The two lowest ¹D° levels of Li⁺, with all forces screened at κ = 0.08

Two electrons move in continuous space around a fixed nucleus of charge 3. In atomic units,
H = p₁²/2 + p₂²/2 − 3exp(−0.08r₁)/r₁ − 3exp(−0.08r₂)/r₂ + exp(−0.08r₁₂)/r₁₂.
The ¹D° sector has L = 2, odd parity and symmetry in the positions of 1 and 2. It has no s orbitals, so its continuum starts at E∞, the screened 2p energy of Li²⁺. Enclose its lowest levels E₁ ≤ E₂, relative to the binding energies Bₖ = E∞ − Eₖ, taking the bound on E₃ from a homotopy.

Bounds and the final ranges are rounded outwards (lower ends down, upper ends up), but Ritz values along the path to the nearest. Gaps, shortfalls and margins come from the printed numbers, unless stated otherwise.

The start. Dropping exp(−0.08r₁₂)/r₁₂ leaves H(0), two electrons in −3exp(−0.08r)/r. Counting nodes in interval arithmetic gives −0.9002401306 ≤ E∞ ≤ −0.9002401304. Every other orbital with l ≥ 1 lies above −0.30, and twice that exceeds E∞, so below E∞ one electron stays in 2p. Screening raises a level by between 0 and 0.24:
orbital | Coulomb | screened ≥ | Coulomb + 0.24
3d | −0.500000 | −0.290758 | −0.260000
4d | −0.281250 | −0.098343 | −0.041250
5d | −0.180000 | −0.026467 | 0.060000
6d | −0.125000 | −0.002281 | 0.115000
There is no 7d level below −0.0008.
Adding E∞, the lowest ¹D° levels of H(0) are at least −1.19100 (2p3d), −0.99859 (2p4d), −0.92671 (2p5d), −0.90253 (2p6d) and −0.90105 (all the rest).

The homotopy. H(t) = H(0) + t exp(−0.08r₁₂)/r₁₂ increases with t, so a lower bound on a level holds for all later t. Each step picks a t at which level j is still under the known bound ρ on level j + 1, and bounds level j by Temple's inequality, Eⱼ ≥ ⟨H⟩ − σ²/(ρ − ⟨H⟩), for a function of 129 terms with variance σ². It starts from H(0)'s level 4, and rounds each bound down:
t | known | ⟨H(t)⟩ | σ² | new
0.805 | E₄ ≥ −0.90253 | −0.903843 | 1.63e-6 | E₃ ≥ −0.90509
So the index falls from 4 to 3, and that level's Ritz value at t = 1 is −0.90114.

The lowest Ritz values along the path, in the homotopy's space of 129 terms:
t | E₁ | E₂ | E₃
0 | −1.19094 | −0.99854 | −0.92669
0.25 | −1.14125 | −0.97627 | −0.91766
0.5 | −1.09476 | −0.95649 | −0.91036
0.75 | −1.05171 | −0.93930 | −0.90482
1 | −1.01243 | −0.92480 | −0.90114

Temple and Lehmann. Take the bound on E₃ as ρ = −0.90509. No level lies between E₂ and ρ, so (H − E₂)(H + 0.90509) ≥ 0. Any ψ with ⟨H⟩ < −0.90509 and variance σ² then gives E₂ ≥ ⟨H⟩ − σ²/(−0.90509 − ⟨H⟩). Temple's bound uses the second Rayleigh–Ritz function, and Lehmann's the function that maximizes the right-hand side, among
ψ = [Aw₂P(Ω) + Aw₁P(Ω − 2)] exp(−1.5r₁ − 0.65r₂) + Aw₂P(Ω − 2) exp(−2.2r₁ − 2.2r₂) + (1 ↔ 2),
where wⱼ = xⱼ + iyⱼ, A = w₁z₂ − z₁w₂, and each P(n) is any polynomial of degree n in r₁, r₂, r₁₂ (absent for n < 0). The table gives the Ritz upper bound, that function's variance, the two lower bounds, and the gap from Lehmann to Ritz.
Ω | terms | Ritz | σ² | Temple | Lehmann | gap/B₂ | seconds
1 | 4 | −0.902 | 0.00430 | – | – | – | 0.1
2 | 12 | −0.9189 | 0.00197 | −1.07 | −0.979 | 2.4 | 0.3
3 | 28 | −0.9236 | 5.58e-4 | −0.954 | −0.9281 | 0.18 | 0.7
4 | 55 | −0.92454 | 1.87e-4 | −0.9342 | −0.92539 | 0.035 | 0.9
5 | 96 | −0.92475 | 4.78e-5 | −0.9272 | −0.92489 | 0.0057 | 2
6 | 154 | −0.924792 | 1.10e-5 | −0.92536 | −0.924820 | 0.0011 | 5
Up to Ω = 1 the Ritz value exceeds −0.90509, so no lower bound is given. Interval arithmetic certifies −0.924820 ≤ E₂ ≤ −0.924792, and the upper bound gives the scale B₂ ≈ 0.02455.

A certificate of 9 terms:
ψ = (1 − 0.33r₂ + 0.09r₁₂ + 0.056r₂² + 0.0095r₁² − 0.02r₂r₁₂ − 0.0047r₂³ − 0.0017r₁²r₂ + 0.00044r₂r₁₂²) Aw₂ exp(−1.5r₁ − 0.65r₂) + (1 ↔ 2)
has ⟨H⟩ ≈ −0.92293 and σ² ≈ 1.72e-4. Subtracting 1.72e-4/0.01784 gives E₂ ≥ −0.9326, which is 0.32 B₂ short of the upper bound. Refitting without each term in turn, with unrounded coefficients, multiplies the shortfall by 7.7, 6.1, 3.4, 4.6, 1.5, 2.2, 9.0, 1.6, 1.4.

Uncertified moments of three trial functions for E₂, where a cusp is the mean logarithmic slope of ψ/A at contact:
function | Ritz, Ω = 2 | Lehmann, Ω = 2 | Ritz, Ω = 6
⟨r₁⟩ = ⟨r₂⟩ | 5.546 | 5.447 | 6.738
⟨r₁₂⟩ | 9.645 | 9.448 | 11.97
⟨1/r₁₂⟩ | 0.1278 | 0.1286 | 0.1048
cusp in r₁ (Kato's value: −1.5) | −1.502 | −1.496 | −1.499

Level 1. The lower bound on E₂, rounded down, now serves as ρ = −0.9249, with
ψ = [Aw₂P(Ω) + Aw₁P(Ω − 2)] exp(−1.5r₁ − 0.87r₂) + Aw₂P(Ω − 2) exp(−2.2r₁ − 2.2r₂) + (1 ↔ 2).
Ω | terms | Ritz | σ² | Temple | Lehmann | gap/B₁ | seconds
0 | 1 | −1.000 | 0.00647 | −1.087 | −1.087 | 0.78 | 0.07
1 | 4 | −1.0103 | 0.00135 | −1.027 | −1.023 | 0.11 | 0.1
2 | 12 | −1.01233 | 1.10e-4 | −1.0136 | −1.01277 | 0.0039 | 0.5
3 | 28 | −1.012433 | 1.52e-5 | −1.01261 | −1.012492 | 5.3e-4 | 0.8
4 | 55 | −1.0124410 | 1.33e-6 | −1.012457 | −1.0124486 | 6.8e-5 | 1
5 | 96 | −1.01244148 | 1.49e-7 | −1.0124432 | −1.01244244 | 8.6e-6 | 3
6 | 154 | −1.012441515 | 1.13e-8 | −1.01244165 | −1.012441596 | 7.2e-7 | 5
So −1.012441596 ≤ E₁ ≤ −1.012441515, and the upper bound gives the scale B₁ ≈ 0.1122.

A certificate of 8 terms:
ψ = (1 + 0.11r₁₂ − 0.021r₁r₂ + 0.0065r₁² + 0.02r₁r₁₂ − 0.0067r₁₂² + 0.0038r₂³) Aw₂ exp(−1.5r₁ − 0.87r₂) + (−0.041) Aw₁ exp(−1.5r₁ − 0.87r₂) + (1 ↔ 2)
has ⟨H⟩ ≈ −1.012359 and σ² ≈ 5.50e-5. Subtracting 5.50e-5/0.087459 gives E₁ ≥ −1.01299, which is 0.0049 B₁ short of the upper bound. Refitted without each term in turn, the shortfall grows by factors of 70, 11, 4.1, 1.4, 3.9, 3.4, 10, 1.9.

What mattered for E₁. With the space at Ω = 5 restricted in one way at a time, the unrounded bounds lie this far from the unrounded Ritz value at Ω = 6, in units of B₁:
restriction | terms | Ritz above | Lehmann below
full space | 96 | 2.5e-7 | 8.2e-6
without exp(−2.2r₁ − 2.2r₂) | 76 | 1.1e-6 | 2.9e-5
no r₁₂ in P | 41 | 0.0098 | 0.069
even powers of r₁₂ in P | 60 | 2.8e-4 | 0.012
P linear in r₁₂ | 68 | 3.8e-5 | 0.0012
P quadratic in r₁₂ | 84 | 6.3e-7 | 3.1e-5
only the factor Aw₂ | 76 | 4.6e-7 | 1.5e-5

What the starting level buys:
start at t = 0 | steps in t | E₃ ≥ | margin over E₂'s upper bound, in B₂
E₃ ≥ −0.92671 | none | −0.92671 | too low
E₄ ≥ −0.90253 | 0.805 | −0.90509 | 0.80
E₅ ≥ −0.90105 | 0.055, 0.735 | −0.90636 | 0.75

What follows. One unit of energy is about 27.211 eV, and the approximate values come from the lower ends. The last 2 columns show how far each lower bound falls short of the best upper one, divided by that level's scale.
k | Bₖ | ≈ Bₖ in eV | H(0) | Lehmann
1 | 0.112201384 to 0.112201466 | 3.05 | 1.6 | 7.2e-7
2 | 0.024551 to 0.024580 | 0.668 | 3.0 | 0.0011
The third ¹D° level is bound by at most 0.0049.